# Selected configuration interaction with a rigorous bound on everything left out: two C–H σ bonds of the molecule COCC(C)=O

The molecule C₄H₈O₂ (SMILES COCC(C)=O, with its heavy atoms numbered from the left). Bond lengths in Å: C5–H13, C5–H14 1.09. We keep 4 electrons in 4 localized RHF/6-31G* orbitals, and freeze the other 44. Filled in the mean field: 1 = σ(C5–H13), 2 = σ(C5–H14). Empty: 3 = σ*(C5–H13), 4 = σ*(C5–H14). The exchange integrals (pq|pq) listed below are rounded up, to keep the repulsion positive.

H = Σ h_pq E_pq + ½ Σ (pq|rs) (E_pq E_rs − δ_qr E_ps), where E_pq = a†_p↑ a_q↑ + a†_p↓ a_q↓. It is defined by these rounded integrals, in units of 5 millihartree, with h_pq = h_qp and (pq|rs) = (qp|rs) = (rs|pq). Any others are zero.
h11 = −430, h22 = −431, h33 = −256, h44 = −256, h12 = −27, h13 = −34, h14 = −11, h23 = −11, h24 = −34, h34 = −7
(11|11) = 137, (11|22) = 81, (11|33) = 126, (11|44) = 83, (22|22) = 139, (22|33) = 83, (22|44) = 128, (33|33) = 127, (33|44) = 84, (44|44) = 128
(12|12) = 4, (13|13) = 31, (14|14) = 4, (23|23) = 5, (24|24) = 32, (34|34) = 5
(11|12) = 4, (11|13) = −1, (11|14) = 2, (11|23) = 5, (11|24) = 19, (11|34) = 1, (22|12) = 4, (22|13) = 19, (22|14) = 5, (22|23) = 2, (22|34) = 1, (33|12) = 2, (33|13) = −3, (33|14) = 1, (33|23) = 4, (33|24) = 20, (44|12) = 2, (44|13) = 20, (44|14) = 4, (44|23) = 1, (44|24) = −2
(12|13) = 1, (12|14) = 3, (12|23) = 3, (12|24) = 1, (12|34) = 3, (13|14) = 1, (13|23) = −1, (13|24) = 8, (13|34) = −1, (14|23) = 3, (14|24) = −1, (14|34) = 4, (23|24) = 1, (23|34) = 4, (24|34) = −1

Proved bounds are rounded outwards, and the gaps between them come from the printed numbers. Means, estimates and other approximate numbers below are rounded one at a time, so a list of them can miss its exact total in the last digit, and one that shows as zero may just be small.

Let E be the lowest energy of 4 electrons with total spin 0. Diagonalizing H among a few configurations gives an upper bound, and second-order perturbation theory estimates what the others add. The aim is to turn that estimate into a lower bound, without using any matrix element between two of the others. Write n1 = E_11, T12 = E_12 + E_21 and so on.

## A cheap bound that depends only on the occupations

Let δn = n − (2, 2, 0, 0), and let X_pq be δn_p for p = q and T_pq for p < q. Let W = ½ Σ (pq|rs) X_pq X_rs, summed over p ≤ q and r ≤ s. Then H − W is a one-electron operator, which is h plus the mean field's Hartree potential, less its Hartree energy and the self-interaction ½ Σ (pr|rq) E_pq:
H − W = −1202 − 82 δn1 − 81 δn2 + 78 δn3 + 81.5 δn4 − 14 T12 + 0.5 T13 + 1.5 T24 − 4 T34
Completing the square on each T in W leaves a screened repulsion between the δn alone. Rounded, with its diagonal lowered until an exact Cholesky factorization shows that W − W′ is a sum of squares, it is
W′ = 56 δn1² + 54.5 δn2² + 50.5 δn3² + 48.5 δn4² + 72 δn1 δn2 + 102 δn1 δn3 + 77 δn1 δn4 + 76 δn2 δn3 + 99 δn2 δn4 + 79 δn3 δn4
Squaring a_p ± a_q and its adjoint shows that ±T_pq is at most n_p + n_q, at most 4 − n_p − n_q, and so at most 2. Bound each T in H − W by the first of these if the mean field puts fewer than two electrons in p and q, by the second if it puts more, and otherwise by 2. Then H ≥ M, where
M = −1206 − 68 δn1 − 67 δn2 + 74 δn3 + 77.5 δn4 + W′

From here on, write the occupations in a row, and measure energies from that of the mean-field determinant 2200, which is −1130. M is −76 there, so it is a poor bound by itself. But it is positive for most occupations, and only one of the 19 ways to occupy the orbitals with this spin has M ≤ 0:
2200: −76

## Completing the square on the coupling

Let P project on some chosen occupations, with all their spin couplings, and Q on the rest. Take an energy L below the M of all the rest, and let D = Q (M − L) Q and C = Q H P. Then
H − L = (D + C)† D⁻¹ (D + C) + Q (H − M) Q + [P (H − L) P − C† D⁻¹ C].
The first two terms are nonnegative, so E ≥ L whenever the small matrix in brackets is. That matrix is second-order perturbation theory, with M in its denominators in place of the true energies. In each round below, the matrix in brackets was checked to be positive in exact arithmetic, and the upper bound, which is the lowest eigenvalue of PHP rounded up, was checked too. We stop if the two bounds differ by less than 1 millihartree plus 12% of the upper bound's size. Start with P as the occupations just listed.

## Round 1

P has one state. The upper bound is 0.00, and the highest L that works is −9.43. The lowest eigenvector x of the matrix in brackets has its main weights of about 1.00 on 2200.
For the main occupations outside P, the table shows the length v of the part of Hx that has them, the mean energy H̄ of that part, and how much it lowers the energy of x in perturbation theory and in the bound. The table has up to ten of them, those for which its last column is largest.

| occupations | v | H̄ | M | v²/(H̄ − L) | v²/(M − L) |
| --- | --- | --- | --- | --- | --- |
| 2101 | 1.41 | 200.0 | 72.5 | 0.01 | 0.02 |
| 2020 | 5.00 | 464.0 | 322 | 0.05 | 0.08 |
| 2011 | 1.41 | 367.0 | 255.5 | 0.01 | 0.01 |
| 2002 | 32.00 | 347.0 | 229 | 2.87 | 4.29 |
| 1120 | 1.41 | 351.0 | 235.5 | 0.01 | 0.01 |
| 1111 | 14.00 | 381.1 | 217 | 0.50 | 0.87 |
| 1102 | 1.41 | 356.0 | 238.5 | 0.01 | 0.01 |
| 0220 | 31.00 | 344.0 | 226 | 2.72 | 4.08 |
| 0211 | 1.41 | 369.0 | 255.5 | 0.01 | 0.01 |
| 0202 | 4.00 | 471.0 | 325 | 0.03 | 0.05 |

Summed over everything outside P, with unrounded values, the energy of x is lowered by about 6.21 in perturbation theory and by 9.42 in the bound.
In the table, the difference is largest for 2002, 1111 and 0220, so move those into P.

## Round 2

P has five states. The upper bound is −6.05, and the highest L that works is −6.36. The lowest eigenvector x of the matrix in brackets has its main weights of about 0.98 on 2200.

Summed over everything outside P, with unrounded values, the energy of x is lowered by about 0.21 in perturbation theory and by 0.30 in the bound.
The two bounds are now close, so stop here.

## Result

So −1136.36 ≤ E ≤ −1136.05 is proved for this Hamiltonian. The window is 0.31 wide (about 1.6 millihartree), against the 6.05 by which the upper bound lies below the mean-field determinant. Diagonalizing in floating point gives E ≈ −1136.27, which isn't part of the proof.

# The same method for the π electrons of the molecule C=C(F)N=N with its C2–N4 bond stretched to 3.25 Å

The molecule C₂H₃FN₂ (SMILES C=C(F)N=N, with its heavy atoms numbered from the left), with its C2–N4 bond stretched from 1.38 to 3.25 Å. Bond lengths in Å: C1–C2 1.33; N4–N5 1.22. We keep 6 electrons in 5 localized RHF/6-31G orbitals, and freeze the other 32. Filled in the mean field: 1 = p(F), 2 = π(N4–N5), 3 = π(C1–C2). Empty: 4 = π*(N4–N5), 5 = π*(C1–C2). The exchange integrals (pq|pq) listed below are rounded up, to keep the repulsion positive.

H = Σ h_pq E_pq + ½ Σ (pq|rs) (E_pq E_rs − δ_qr E_ps), where E_pq = a†_p↑ a_q↑ + a†_p↓ a_q↓. It is defined by these rounded integrals, in units of 10 millihartree, with h_pq = h_qp and (pq|rs) = (qp|rs) = (rs|pq). Any others are zero.
h11 = −230, h22 = −163, h33 = −162, h44 = −132, h55 = −139, h13 = −8, h15 = −7, h24 = −3, h35 = 15
(11|11) = 88, (11|22) = 12, (11|33) = 27, (11|44) = 12, (11|55) = 31, (22|22) = 53, (22|33) = 13, (22|44) = 55, (22|55) = 13, (33|33) = 46, (33|44) = 13, (33|55) = 46, (44|44) = 59, (44|55) = 13, (55|55) = 50
(13|13) = 1, (15|15) = 3, (24|24) = 19, (35|35) = 15
(11|15) = 10, (11|24) = 1, (11|35) = −6, (22|24) = −2, (22|35) = −1, (33|15) = −3, (33|24) = 1, (33|35) = 1, (44|24) = 2, (44|35) = −2, (55|15) = −3, (55|24) = 1, (55|35) = −2
(13|35) = −2, (15|35) = −1

Let E be the lowest energy of 6 electrons with total spin 0.

## A cheap bound that depends only on the occupations

Let δn = n − (2, 2, 2, 0, 0), and let X_pq be δn_p for p = q and T_pq for p < q. Let W = ½ Σ (pq|rs) X_pq X_rs, summed over p ≤ q and r ≤ s. Then H − W is a one-electron operator, which is h plus the mean field's Hartree potential, less its Hartree energy and the self-interaction ½ Σ (pr|rq) E_pq:
H − W = −754 − 22 δn1 − 43 δn2 − 21 δn3 − 11 δn4 + 7 δn5 − 7.5 T13 + 4.5 T15 − 3 T24 + 3.5 T35
Completing the square on each T in W leaves a screened repulsion between the δn alone. Rounded, with its diagonal lowered until an exact Cholesky factorization shows that W − W′ is a sum of squares, it is
W′ = 26.5 δn1² + 26 δn2² + 21 δn3² + 28.5 δn4² + 22.5 δn5² + 12 δn1 δn2 + 37 δn1 δn3 + 11 δn1 δn4 + 40 δn1 δn5 + 13 δn2 δn3 + 55 δn2 δn4 + 13 δn2 δn5 + 13 δn3 δn4 + 43 δn3 δn5 + 12 δn4 δn5
Squaring a_p ± a_q and its adjoint shows that ±T_pq is at most n_p + n_q, at most 4 − n_p − n_q, and so at most 2. Bound each T in H − W by the first of these if the mean field puts fewer than two electrons in p and q, by the second if it puts more, and otherwise by 2. Then H ≥ M, where
M = −776 − 14.5 δn1 − 43 δn2 − 13.5 δn3 − 11 δn4 + 7 δn5 + W′

From here on, write the occupations in a row, and measure energies from that of the mean-field determinant 22200, which is −717. M is −59 there, so it is a poor bound by itself. But it is positive for most occupations, and only ten of the 45 ways to occupy the orbitals with this spin have M ≤ 0:
22200: −59, 22110: −20, 22101: −38, 22011: −1, 22002: −16, 21210: −27.5, 21111: −7.5, 12210: −11.5, 12201: −28.5, 12102: −8.5

## Completing the square on the coupling

In each round below, the matrix in brackets was checked to be positive in exact arithmetic, and the upper bound, which is the lowest eigenvalue of PHP rounded up, was checked too. Start with P as the occupations just listed.

## Round 1

P has eleven states. The upper bound is −3.88, and the highest L that works is −19.78. The lowest eigenvector x of the matrix in brackets has its main weights of about 0.95 on 22200 and 0.04 on 22002.

| occupations | v | H̄ | M | v²/(H̄ − L) | v²/(M − L) |
| --- | --- | --- | --- | --- | --- |
| 21012 | 1.46 | 114.0 | 13.5 | 0.02 | 0.06 |
| 20220 | 18.84 | 68.0 | 3 | 4.04 | 15.58 |
| 20121 | 1.10 | 112.0 | 22 | 0.01 | 0.03 |
| 20022 | 3.78 | 130.0 | 42 | 0.10 | 0.23 |
| 11211 | 0.14 | 115.0 | 3 | 0.00 | 0.00 |
| 11112 | 0.17 | 142.0 | 22 | 0.00 | 0.00 |
| 10221 | 0.15 | 131.0 | 33.5 | 0.00 | 0.00 |
| 10122 | 0.74 | 158.0 | 51.5 | 0.00 | 0.01 |
| 02202 | 2.96 | 196.0 | 20 | 0.04 | 0.22 |
| 01212 | 0.23 | 248.0 | 51.5 | 0.00 | 0.00 |

Summed over everything outside P, with unrounded values, the energy of x is lowered by about 4.21 in perturbation theory and by 16.14 in the bound.
In the table, the difference is largest for 20220, so move that into P.

## Round 2

P has twelve states. The upper bound is −8.40, and the highest L that works is −10.02. The lowest eigenvector x of the matrix in brackets has its main weights of about 0.86 on 22200, 0.06 on 22002 and 0.07 on 20220.

| occupations | v | H̄ | M | v²/(H̄ − L) | v²/(M − L) |
| --- | --- | --- | --- | --- | --- |
| 21012 | 1.13 | 114.0 | 13.5 | 0.01 | 0.05 |
| 20121 | 1.39 | 112.0 | 22 | 0.02 | 0.06 |
| 20022 | 8.58 | 130.0 | 42 | 0.53 | 1.42 |
| 11211 | 0.11 | 115.0 | 3 | 0.00 | 0.00 |
| 11112 | 0.15 | 142.0 | 22 | 0.00 | 0.00 |
| 10221 | 0.48 | 131.0 | 33.5 | 0.00 | 0.01 |
| 10122 | 1.35 | 158.0 | 51.5 | 0.01 | 0.03 |
| 02202 | 2.94 | 196.0 | 20 | 0.04 | 0.29 |
| 01212 | 0.15 | 248.0 | 51.5 | 0.00 | 0.00 |
| 00222 | 0.78 | 264.0 | 82 | 0.00 | 0.01 |

Summed over everything outside P, with unrounded values, the energy of x is lowered by about 0.61 in perturbation theory and by 1.86 in the bound.
In the table, the difference is largest for 20022 and 02202, so move those into P.

## Round 3

P has 14 states. The upper bound is −8.86, and the highest L that works is −9.11. The lowest eigenvector x of the matrix in brackets has its main weights of about 0.87 on 22200, 0.05 on 22002 and 0.06 on 20220.

Summed over everything outside P, with unrounded values, the energy of x is lowered by about 0.08 in perturbation theory and by 0.30 in the bound.
The two bounds are now close, so stop here.

## Result

So −726.11 ≤ E ≤ −725.86 is proved for this Hamiltonian. The window is 0.25 wide (about 2.5 millihartree), against the 8.86 by which the upper bound lies below the mean-field determinant. Diagonalizing in floating point gives E ≈ −725.92, which isn't part of the proof.

# The same method for 7 electrons in 5 orbitals of the radical CC#C[O]

The radical C₃H₃O (SMILES CC#C[O], with its heavy atoms numbered from the left). Its heavy atoms lie along y. Bond lengths in Å: C2–C3 1.25; C3–O 1.19. We keep 7 electrons in 5 localized ROHF/cc-pVDZ orbitals of the doublet, and freeze the other 22. Filled in the mean field: 1 = sp(O), 2 = πz(C3–O), 3 = px(O). Half filled: 4 = pz(C2) + pz(C3) − pz(O). Empty: 5 = πz*(C2–C3–O). The exchange integrals (pq|pq) listed below are rounded up, to keep the repulsion positive.

H = Σ h_pq E_pq + ½ Σ (pq|rs) (E_pq E_rs − δ_qr E_ps), where E_pq = a†_p↑ a_q↑ + a†_p↓ a_q↓. It is defined by these rounded integrals, in millihartree, with h_pq = h_qp and (pq|rs) = (qp|rs) = (rs|pq). Any others are zero.
h11 = −4398, h22 = −3683, h33 = −3947, h44 = −2216, h55 = −2342, h24 = 572, h25 = −387, h45 = 647
(11|11) = 883, (11|22) = 581, (11|33) = 679, (11|44) = 298, (11|55) = 381, (22|22) = 581, (22|33) = 573, (22|44) = 346, (22|55) = 449, (33|33) = 704, (33|44) = 316, (33|55) = 407, (44|44) = 440, (44|55) = 425, (55|55) = 504
(12|12) = 64, (13|13) = 91, (14|14) = 21, (15|15) = 30, (23|23) = 27, (24|24) = 80, (25|25) = 96, (34|34) = 7, (35|35) = 9, (45|45) = 110
(11|24) = −159, (11|25) = 132, (11|45) = −135, (22|24) = −95, (22|25) = 43, (22|45) = −119, (33|24) = −122, (33|25) = 81, (33|45) = −119, (44|24) = 38, (44|25) = −9, (44|45) = 46, (55|24) = 18, (55|25) = −43, (55|45) = −31
(12|14) = −35, (12|15) = 40, (14|15) = −24, (23|34) = −11, (23|35) = 10, (24|25) = −67, (24|45) = 50, (25|45) = 2, (34|35) = −6

Let E be the lowest energy of 7 electrons with total spin 1/2.

## A cheap bound that depends only on the occupations

Let δn = n − (2, 2, 2, 1, 0), and let X_pq be δn_p for p = q and T_pq for p < q. Let W = ½ Σ (pq|rs) X_pq X_rs, summed over p ≤ q and r ≤ s. Then H − W is a one-electron operator, which is h plus the mean field's Hartree potential, less its Hartree energy and the self-interaction ½ Σ (pr|rq) E_pq:
H − W = −15568 − 358.5 δn1 − 291 δn2 − 138 δn3 − 185 δn4 + 182.5 δn5 − 91.5 T24 + 66 T25 − 12 T45
Completing the square on each T in W leaves a screened repulsion between the δn alone. Rounded, with its diagonal lowered until an exact Cholesky factorization shows that W − W′ is a sum of squares, it is
W′ = 263.5 δn1² + 210.5 δn2² + 246.5 δn3² + 204 δn4² + 237.5 δn5² + 369 δn1 δn2 + 414 δn1 δn3 + 371 δn1 δn4 + 403 δn1 δn5 + 396 δn2 δn3 + 410 δn2 δn4 + 437 δn2 δn5 + 384 δn3 δn4 + 412 δn3 δn5 + 431 δn4 δn5
Squaring a_p ± a_q and its adjoint shows that ±T_pq is at most n_p + n_q, at most 4 − n_p − n_q, and so at most 2. Bound each T in H − W by the first of these if the mean field puts fewer than two electrons in p and q, by the second if it puts more, and otherwise by 2. Then H ≥ M, where
M = −15803.5 − 358.5 δn1 − 199.5 δn2 − 138 δn3 − 105.5 δn4 + 170.5 δn5 + W′

From here on, write the occupations in a row, and measure energies from that of the mean-field determinant 22210, which is −15324. M is −479.5 there, so it is a poor bound by itself. But it is positive for most occupations, and only seven of the 30 ways to occupy the orbitals with this spin have M ≤ 0:
22210: −479.5, 22201: −193, 22120: −380.5, 22111: −99, 21220: −381, 21211: −98.5, 12220: −130

## Completing the square on the coupling

In each round below, the matrix in brackets was checked to be positive in exact arithmetic, and the upper bound, which is the lowest eigenvalue of PHP rounded up, was checked too. Start with P as the occupations just listed.

## Round 1

P has nine states. The upper bound is −6.8, and the highest L that works is −104.0. The lowest eigenvector x of the matrix in brackets has its main weights of about 0.90 on 22210, 0.04 on 22201, 0.03 on 21220 and 0.03 on 21211.

| occupations | v | H̄ | M | v²/(H̄ − L) | v²/(M − L) |
| --- | --- | --- | --- | --- | --- |
| 22021 | 10.8 | 1136 | 128 | 0.1 | 0.5 |
| 22012 | 12.1 | 1421 | 425.5 | 0.1 | 0.3 |
| 21202 | 1.5 | 985 | 205 | 0.0 | 0.0 |
| 21022 | 1.2 | 2162 | 536 | 0.0 | 0.0 |
| 20221 | 114.1 | 1098 | 5 | 10.8 | 119.4 |
| 20212 | 122.4 | 1373 | 304.5 | 10.1 | 36.7 |
| 02221 | 40.3 | 2074 | 681 | 0.7 | 2.1 |
| 02212 | 42.7 | 2382 | 970.5 | 0.7 | 1.7 |
| 01222 | 3.9 | 3152 | 1053 | 0.0 | 0.0 |

Summed over everything outside P, with unrounded values, the energy of x is lowered by about 22.6 in perturbation theory and by 160.6 in the bound.
In the table, the difference is largest for 20221 and 20212, so move those into P.

## Round 2

P has eleven states. The upper bound is −19.2, and the highest L that works is −85.1. The lowest eigenvector x of the matrix in brackets has its main weights of about 0.97 on 22120 and 0.03 on 22111.
So L is now limited by a state that is unlike the mean field. What lowers it most is its coupling to 21121, whose M is 90.6 above L.

| occupations | v | H̄ | M | v²/(H̄ − L) | v²/(M − L) |
| --- | --- | --- | --- | --- | --- |
| 22102 | 126.0 | 954 | 203.5 | 15.3 | 55.0 |
| 21121 | 179.3 | 1179 | 5.5 | 25.4 | 354.8 |
| 21112 | 29.0 | 1411 | 304 | 0.6 | 2.2 |
| 20122 | 109.4 | 2083 | 413.5 | 5.5 | 24.0 |
| 02122 | 34.9 | 3277 | 1193.5 | 0.4 | 1.0 |

Summed over everything outside P, with unrounded values, the energy of x is lowered by about 47.1 in perturbation theory and by 436.9 in the bound.
In the table, the difference is largest for 21121, so move that into P.

## Round 3

P has 13 states. The upper bound is −19.2, and the highest L that works is −21.3. The lowest eigenvector x of the matrix in brackets has its main weights of about 0.97 on 22210.

Summed over everything outside P, with unrounded values, the energy of x is lowered by about 0.7 in perturbation theory and by 2.3 in the bound.
The two bounds are now close, so stop here.

## Result

So −15345.3 ≤ E ≤ −15343.2 is proved for this Hamiltonian. The window is 2.1 millihartree wide, against the 19.2 by which the upper bound lies below the mean-field determinant. Diagonalizing in floating point gives E ≈ −15343.9, which isn't part of the proof.